Is there a gap in a qubit chain with the move 0111 ↔ 1011?

Each site of an infinite chain has the states |0⟩, |1⟩, and H = Σhᵢ, where hᵢ acts on 4 consecutive sites as P₁ + P₂, with orthogonal projectors on
P₁: |0111⟩ − 2|1011⟩
P₂: the span of |1000⟩, |1110⟩
Bound Δ, the infimum of the positive spectrum over all finite defects and domain walls between zero-energy states.

All bounds are rounded outwards (lower ones down, upper ones up). The percentage width comes from the printed bounds, as does the percentage after “at least”, which is rounded down.

The moves conserve the count N(1). Up to period 3, the repeating patterns on which no term acts are 0, 1, 01 and 001.

Upper bounds. H maps a finite defect in such patterns only to other shapes and positions of it, and any positive level among these is at least Δ (z is the Bloch phase per step, tried at ±1). A search of hundreds of defects for low levels gave these examples:
- …111 0 111… only hops, in steps of 1. On it 5H = 10 − 2z − 2z⁻¹. At z = 1 this is 6/5.
- …000 1 000… cannot move. On it H = 1.
- …000 11 1010… and …000 101 1010… form a closed class, which stays in place. On it 5H = [[6,−2], [−2,4]]. Here the lowest level is (5 − √5)/5 ≤ 0.5528.
- …000 111… reaches more than 1000 shapes. Keeping 3, 10, 40, 200, 1000 of them, always adding the narrowest neighbour (widths up to 3, 6, 8, 11, 14), and minimizing ⟨H²⟩/⟨H⟩, which ignores zero modes, gives Δ ≤ 0.435, 0.00585, 0.0048007, 0.00479860, 0.00479860.

On 5 sites, h₁+h₂ splits the strings on which it acts into connected classes:
00111 01011: [[1,−2], [−2,4]]/5, eigenvalues 0, 1
01000 (and 6 more with this spectrum): 1
01110 10110: [[6,−2], [−2,4]]/5, characteristic polynomial 5x² − 10x + 4, eigenvalues (5 − √5)/5, (5 + √5)/5
01111 10111 11011: [[1,−2,0], [−2,5,−2], [0,−2,4]]/5, eigenvalues 0, 3/5, 7/5

On 7 sites, h₁+h₂+h₃+h₄ has these lowest classes:
0000111 0001011 (and 2 more with this spectrum): [[1,−2], [−2,4]]/5, eigenvalues 0, 1
0001000 (and 34 more with this spectrum): 1
0001110 0010110 (and 6 more with this spectrum): [[6,−2], [−2,4]]/5, characteristic polynomial 5x² − 10x + 4, eigenvalues (5 − √5)/5, (5 + √5)/5
0001111 0010111 0011011: [[1,−2,0], [−2,5,−2], [0,−2,4]]/5, eigenvalues 0, 3/5, 7/5
0011110 0101110 0110110 (and 2 more with this spectrum): [[6,−2,0], [−2,10,−2], [0,−2,4]]/5, characteristic polynomial 25x³ − 100x² + 116x − 40, eigenvalues 0.649, 1.09, 2.26
0011111 0101111 0110111 0111011 1001111 1010111 1011011: [[1,−2,0,0,0,0,0], [−2,5,−2,0,0,0,0], [0,−2,5,−2,0,0,0], [0,0,−2,10,0,0,−2], [0,0,0,0,1,−2,0], [0,0,0,0,−2,5,−2], [0,0,0,−2,0,−2,8]]/5, eigenvalues 0.00455, 0.0175, 0.639, 0.931, …
0111111 1011111 1101111 1110111 1111011: [[1,−2,0,0,0], [−2,5,−2,0,0], [0,−2,5,−2,0], [0,0,−2,10,−2], [0,0,0,−2,9]]/5, characteristic polynomial 625x⁵ − 3750x⁴ + 7950x³ − 7000x² + 2121x − 10, eigenvalues 0.00479, 0.645, 1.33, 1.62, …

Lower bounds. Let εₘ be the least nonzero level of m consecutive terms with open ends. Terms more than 3 apart commute, so their products are ≥ 0, and ‖h‖ ≤ 1. Squaring the block and adding its translates, as Knabe did, then gives Δ ≥ (mεₘ − 3²)/(m − 3), which no length below makes positive. More flexibly, a semidefinite program makes Σᵢⱼhᵢhⱼ/(m − |i − j|) − γΣhᵢ/m + Y⊗1 − 1⊗Y ≥ 0 on the block, where Y acts on the excited states of m − 1 terms, within each class of strings that they connect. Over all translates Y cancels and only distant products are missing, so H² ≥ γH and Δ ≥ γ.
m | largest matrix | εₘ ≥ | in the class of | unknowns in Y | γ | seconds
4 | 7 | 0.00454 | 0011111 | 47 | fails (≈ −0.79) | 0.05
5 | 12 | 0.00454 | 00011111 | 139 | fails (≈ −0.016) | 0.08
6 | 18 | 0.00454 | 000011111 | 380 | fails (≈ −0.0049) | 0.2
7 | 30 | 0.00454 | 0000011111 | 983 | 0.00479852 | 2
8 | 55 | 0.00454 | 00000011111 | – | not run | 0.2
9 | 88 | 0.00454 | 000000011111 | – | not run | 0.2

What mattered at m = 7. Each version of that inequality is limited by a worst block state (uncertified), whose products at distance 0, 1, … add up to about the best γ, in units of its energy. With Y = 0 it has ≈0, ≈0, ≈0, 44, 1, 4, 51% of its energy on successive terms, whereas Y forces equal shares.
version | % of its energy in the leading parts of h | products by distance | γ
Y = 0 | P₁: 99, P₂: 1 | 1.000, −0.093, −0.068, −1.477, ≈0, ≈0, ≈0 | none
no products beyond distance 3 | P₁: 95, P₂: 5 | 1.000, −0.341, 0.013, −0.823 | none
full | P₁: 66, P₂: 34 | 1.0000, −0.3178, −0.7565, 0.0791, ≈0, ≈0, ≈0 | 0.00479852

So 0.00479852 ≤ Δ ≤ 0.00479860, a width of 0.0017% of the upper bound. The level ε₉ ≤ 0.00455, with ≈0, ≈0, ≈0, ≈0, ≈0, <1, 42, 11, 47% of its energy on successive terms, lies at least 5.1% below Δ: the ends put it inside the bulk gap.